Delsarte–Yudin and Cohn–Woo three-point bounds for 52 particles on the sphere S⁶ with the Riesz repulsion 1/r^(3/2)

N = 52 classical particles lie on the unit sphere in ℝ⁷, and r is the chord between two. The energy E sums 1/r^(3/2) over all 1326 pairs, and E₀ is its minimum.

Bounds are rounded outwards (lower ones down, upper ones up). The percentages that pairs and triples leave or close come from the printed bounds.

With t = x·y = 1 − r²/2, a pair has f(t) = 1/(2 − 2t)^(3/4). The zonal polynomials of S⁶ are P₁ = t, P₂ = (7t² − 1)/6, P₃ = (3t³ − t)/2, P₄ = (33t⁴ − 18t² + 1)/16, P₅ = (143t⁵ − 110t³ + 15t)/48, … By the addition theorem, each structure factor S_k = 1 + (1/26) Σ_pairs P_k(t) is a sum of squares. For h = Σ c_k P_k,
E = 1352 c₀ − 26 h(1) + Σ_pairs (f − h) + 26 Σ_(k≥1) c_k S_k,
so E₀ ≥ 1352 c₀ − 26 h(1) if h ≤ f and c₁, c₂, … ≥ 0.

Where should h touch f? The uniform moments are ⟨t^j⟩ = 0, 1/7, 0, 1/21, 0, … If S₁ to S_m vanished, a particle's 51 partners would have Σ t^j = 52⟨t^j⟩ − 1 = −1, 45/7, −1, 31/21, −1, … up to j = m. Rule m, the Gauss or Radau quadrature for these sums, puts w partners at each root t of a polynomial. As f's derivatives are nonnegative, its Hermite interpolant there is an h ≤ f. Each has c_k ≥ 0, and proves E₀ ≥ 26 Σ w f. The last column is the rule's own 1 + Σ w P_(m+1)(t), which no real configuration can make negative. All entries are calculated from the unrounded t and w.
m | polynomial | t (w) | f(t) | lower bound | S_(m+1)
1 | 51t + 1 | −0.020 (51) | 0.5860 | 777.0 | −7.5
2 | (t + 1)(175t − 19) | −1 (5.9), 0.109 (45.1) | 0.3536, 0.6481 | 814.2 | −7.3
3 | 154t² + 21t − 19 | −0.426 (22.04), 0.290 (28.96) | 0.4557, 0.7684 | 839.73 | −1.1
4 | (t + 1)(171t² + 4t − 19) | −1 (0.85), −0.345 (24.41), 0.322 (25.73) | 0.3536, 0.4760, 0.7957 | 842.345 | 0.35
At m = 5, 51t³ + 63t² − 3t − 7 has a root outside (−1, 1). Rule 4 has S₆ = 3.6, S₇ = −0.010, S₈ = 0.87, S₉ = 0.23, S₁₀ = 2.2. Imposing S_k ≥ 0 up to k = 18 gives 842.347.

For an explicit h of degree 4, round the nodes to −1, −0.3, −0.3, 0.3, 0.3 (doubled where h is tangent). Calculated unrounded and shown to 6 decimals, f's divided differences are
order 0: 0.353553, 0.488394, 0.488394, 0.77697, 0.77697
order 1: 0.192629, 0.281766, 0.48096, 0.832467
order 2: 0.127338, 0.33199, 0.585846
order 3: 0.157425, 0.423092
order 4: 0.20436
h = 0.353553 + 0.192629(t + 1) + 0.127338(t + 1)(t + 0.3) + 0.157425(t + 1)(t + 0.3)² + 0.20436(t + 1)(t + 0.3)²(t − 0.3)
= 0.593034 + 0.442881t + 0.422133t² + 0.423092t³ + 0.20436t⁴
= 0.66307 + 0.583912 P₁ + 0.457373 P₂ + 0.282062 P₃ + 0.099083 P₄.
Here f − h = (t + 1)(t + 0.3)²(t − 0.3)² f⁽⁵⁾(ξ)/120 ≥ 0, h(1) = 2.0855 and E₀ ≥ 842.24.

Could real particles follow rule 4? Call its shells A, B, C. The polynomials ℓ_a = Σ ℓ_ak P_k that are 1 on shell a and 0 on the others are 0.0367 + 0.027 P₁ + 0.9903 P₂, 0.4098 − 1.5526 P₁ − 1.9624 P₂, 0.5535 + 1.5256 P₁ + 0.9721 P₂. Sums of their products would be uniform averages, so a pair in shell c, at t, would carry 52 Σ ℓ_ak ℓ_bk P_k(t)/n_k − ℓ_a(1)δ_bc − ℓ_b(1)δ_ac triangles with the other sides a and b, where n_k = 1, 7, 27 counts harmonics. The table uses the unrounded t and ℓ, and takes each triangle on one of its sides.
ab on c | Gram determinant | count
AA on A | −4 | −0.155
AB on A | −1.81 | 0.456
AC on A | −0.46 | −0.448
BB on A | −0.477 | −1.759
BC on A | −0.001 | 25.717
CC on A | −0.414 | 0.463
BB on B | 0.56 | 8.555
BC on B | 0.735 | 14.92
CC on B | 0.602 | 9.914
CC on C | 0.756 | 15.312
The count is negative for AA on A, AC on A and BB on A. The count is positive, although a negative determinant forbids the triangle, for AB on A, BC on A and CC on A.

For three distinct particles x, y, z let u = x·y, v = x·z, p = y·z − uv and q = (1 − u²)(1 − v²). The zonal polynomials of the azimuths about x become Q₀ = 1, Q₁ = p, Q₂ = (6p² − q)/5, Q₃ = (8p³ − 3pq)/5, Q₄ = (80p⁴ − 48p²q + 3q²)/35, Q₅ = (24p⁵ − 20p³q + 3pq²)/7, … Averaged over triples, M_k[i, j] = 50⟨u^i v^j Q_k⟩ + ⟨u^(i+j) (1 − u²)^k⟩ is positive semidefinite, by the same addition theorem, and the Gram determinant requires q ≥ p². A semidefinite program adds this up to total degree D, and interval arithmetic verifies its bound.
D | moments | nearest shells t (w) with w > 0.06, uncertified | lower bound | seconds
8 | 40 | −1 (0.8), −0.89 (0.2), −0.34 (24.4), 0.32 (25.7) | 842.423 | 0.5
10 | 66 | −1 (0.7), −0.88 (0.3), −0.35 (22.3), −0.23 (2.3), 0.32 (25.5) | 842.516 | 0.9
12 | 101 | …, −0.73 (0.2), −0.54 (1.4), −0.33 (23.2), 0.16 (0.7), 0.33 (24.9) | 842.568 | 4.9
14 | 146 | …, −0.61 (0.9), −0.34 (23.2), −0.16 (0.6), 0.16 (1), 0.33 (24.5) | 842.604 | 6.7
16 | 203 | …, −0.43 (1.2), −0.33 (22.7), 0.06 (0.1), 0.23 (1.9), 0.33 (23.5) | 842.609 | 13

The best of 1000 numerical descents has, numerically, 10 kinds of site, with t from −0.998 to 0.451. Its verified energy gives 842.609 ≤ E₀ ≤ 843.091. Random positions average 905.10, so the correlation energy (the amount that the upper bound saves) is 62.01. Pairs alone leave 1.2% of the correlation energy. Triples close 10.2% of that at D = 8, 22.7% at D = 10, 29.7% at D = 12, 34.5% at D = 14 and 35.2% at D = 16, leaving 0.78%.

At D = 10 the gain over pairs (uncertified) falls to 86% without M₀, 18% without M₁, 43% without M₂ and 30% without M₃. It stays above 95% without any one of q ≥ p², M₄ and M₅. At D = 16, S₁ to S₈ are 0, 0.00044, 0, 0.045, 0.38, 3.4, 0.17, 0.85 in the relaxed optimum (where 0 means under 10⁻⁴) and 1.2×10⁻⁵, 0.0029, 0.025, 0.11, 0.28, 3.4, 0.16, 0.87 in the trial. On the trial, the certificate's slack comes from M₃ (27%), M₂ (22%), penalized triangles (21%), M₀ (14%), M₁ (9%), M₄ (7%) and smaller terms (under 1%). No pair's slack can exceed the gap, so interval bounds on it show that a ground state has every r ≥ 0.37.